A lower bound from overlapping impurity models for a 12-site piece of the triangular lattice in the Hubbard model

The sites, with one orbital each, lie on a triangular grid:

   1   2
 3   4   5   6   7   8
   9  10  11      12

The 20 nearest-neighbour bonds are 1–2, 3–4–5–6–7–8, 9–10–11, 1–3, 1–4, 2–4, 2–5, 3–9, 4–9, 4–10, 5–10, 5–11, 6–11, 7–12 and 8–12. The Hamiltonian is H = −t Σ hᵢⱼ + U Σ nᵢ↑nᵢ↓, where hᵢⱼ = Σσ (c†ᵢσ cⱼσ + h.c.) hops along a bond. Here t = 1 and U = 3, so energies are in units of t.

We bound E₀, the lowest energy of this finite lattice model with 12 electrons, by writing H as small impurity models plus free electrons.

Bounds are rounded outwards (lower ones down, upper ones up). Gaps and their percentages come from the printed numbers.

The one-electron levels are −3.894, −2.350, −1.845, −1.037, −0.290, 0.468, 1 (twice), 1.256, 1.649, 1.849 and 2.194, so 12 free electrons close a shell below a gap of 0.532. The best determinant found, with Sᶻ = 1, gives −9.025 and a Lanczos vector of spin 0 over 853,776 determinants gives E₀ ≤ −10.336. The difference, 1.311, serves as the correlation energy.

Let P be the spin-summed density matrix of free electrons at a temperature τ. For τ = 1, the best of seven tried for single sites, the chemical potential is 0.21 and the occupations, each rounded from its full value, are 1.97, 1.86, 1.77, 1.55, 1.25, 0.87, 0.63 (×2), 0.52, 0.38, 0.33 and 0.24. In P, site i is tied to just one other orbital, its bath fᵢ ∝ Σ Pᵢⱼcⱼ over j ≠ i. Since 3n↑n↓ = 1.5(n − 1)² + 1.5(n − 1), we take from H, for each site, the two-orbital piece 1.5(nᵢ − 1)² − vΣσ(c†ᵢσfᵢσ + h.c.) + a(nᵢ − 1) + b(Σσ f†ᵢσfᵢσ − 1), with fᵢ normalized. What remains has no interaction, and the lowest energies of all the parts add up to a lower bound, although the fᵢ overlap. A piece's lowest energy is taken over all electron numbers. Below, fᵢ is row i of 100P, rounded and without its smallest entries, for the first of the equivalent sites; v, a and b are tuned; and the slack is the piece's mean in the symmetry-averaged trial state less its bound.

sites | fᵢ ∝ | v | a | b | energy ≥ | slack
1 | 35c₂ + 35c₃ + 30c₄ − 9c₁₀ − 7c₉ − 5c₅ − 3c₁₁ − 2c₆ | 0.56 | −0.45 | −0.41 | −0.6001 | 0.119
2 | 35c₁ + 33c₅ + 31c₄ − 10c₉ − 7c₃ − 7c₁₀ − 6c₁₁ − 3c₆ | 0.62 | −0.44 | −0.38 | −0.6996 | 0.117
3 | 35c₁ + 35c₉ + 30c₄ − 9c₅ − 7c₂ − 6c₁₀ − 3c₁₁ | 0.57 | −0.4 | −0.42 | −0.6147 | 0.121
4 | 31c₂ + 30c₁ + 30c₃ + 30c₉ + 28c₁₀ + 27c₅ − 7c₁₁ − 5c₆ | 0.83 | −0.17 | −0.85 | −1.1301 | 0.110
5 | 33c₂ + 32c₆ + 32c₁₁ + 29c₁₀ + 27c₄ − 9c₃ − 7c₉ − 5c₁ − 2c₇ − 2c₈ − 2c₁₂ | 0.73 | −0.28 | −0.59 | −0.9024 | 0.138
6 | 37c₇ + 35c₁₁ + 32c₅ − 6c₁₀ − 5c₄ − 4c₉ − 3c₂ − 3c₈ − 3c₁₂ − 2c₁ | 0.63 | −0.64 | −0.47 | −0.7211 | 0.100
7 | 37c₆ + 37c₈ + 37c₁₂ − 3c₁₀ − 2c₅ − 2c₁₁ | 0.63 | −0.43 | −0.49 | −0.7168 | 0.119
8, 12 | 40c₁₂ + 37c₇ − 3c₆ − 2c₅ − 2c₁₁ | 0.55 | −0.43 | −0.4 | −0.5831 | 0.092
9 | 35c₃ + 34c₁₀ + 30c₄ − 10c₂ − 7c₁ − 7c₅ − 4c₆ − 4c₁₁ | 0.57 | −0.45 | −0.42 | −0.6152 | 0.120
10 | 34c₉ + 33c₁₁ + 29c₅ + 28c₄ − 9c₁ − 7c₂ − 6c₃ − 6c₆ − 3c₇ | 0.65 | −0.45 | −0.52 | −0.7542 | 0.156
11 | 35c₆ + 33c₁₀ + 32c₅ − 7c₄ − 6c₂ − 4c₉ − 3c₁ − 3c₃ − 2c₇ − 2c₈ − 2c₁₂ | 0.52 | −0.49 | −0.35 | −0.5343 | 0.135

The 12 pieces add up to at least −8.4547. H's one-body matrix less theirs has eigenvalues e = −0.180, 0.653, 0.693, 0.720, 0.834, 0.836, 0.839 (twice), 0.963, 1.336, 1.411 and 1.814, and the remainder is Σ e(n − 1) over those orbitals. With 12 electrons Σ e(n − 1) is at least −3.647, so E₀ ≥ −3.647 − 8.4547 = −12.1017. The 12 pieces' slacks add up to 1.419, which is 80% of the 1.7657 between this and the upper bound. The pieces take so much hopping that the gap at the Fermi level shrinks from 0.532 to almost nothing in the remainder.

With P unrounded, τ sets how far the baths reach. A piece can also be a bond with its baths (orthogonalized to it and each other), any one-body terms and tuned shares of U. Each bound is found and verified in about 0.2 s for sites and 2.4 s for bonds, and gaps are shares of the correlation energy.

τ | neighbours' share of Σ Pᵢⱼ², i ≠ j | E₀ ≥ from 12 sites | gap | E₀ ≥ from 20 bonds | gap
0.1 | 78% | −13.373 | 232% | −11.450 | 85%
0.2 | 82% | −12.812 | 189% | −11.467 | 86%
0.3 | 85% | −12.466 | 162% | −11.441 | 84%
0.5 | 90% | −12.189 | 141% | −11.344 | 77%
0.7 | 93% | −12.049 | 131% | −11.277 | 72%
1 | 97% | −12.038 | 130% | −11.270 | 71%
2 | 99% | −12.117 | 136% | −11.364 | 78%

Without baths, the bounds and gaps are −17.350 (535%) for sites, −16.044 (435%) for bonds and −13.338 (229%) for triples. At best, −11.270 ≤ E₀ ≤ −10.336. At other U, the best of those temperatures give:

U | best determinant | E₀ ≤ | τ | E₀ ≥ from sites | gap | τ | E₀ ≥ from bonds | gap
0.5 | −16.3525 | −16.3967 | 0.1 | −16.5392 | 322% | 0.1 | −16.4469 | 114%
1 | −14.814 | −14.992 | 0.3 | −15.452 | 258% | 0.1 | −15.154 | 91%
2 | −11.764 | −12.473 | 0.7 | −13.561 | 153% | 0.1 | −13.038 | 80%
4 | −6.854 | −8.575 | 1 | −10.810 | 130% | 1 | −9.812 | 72%
8 | −3.679 | −4.722 | 2 | −7.605 | 276% | 2 | −6.139 | 136%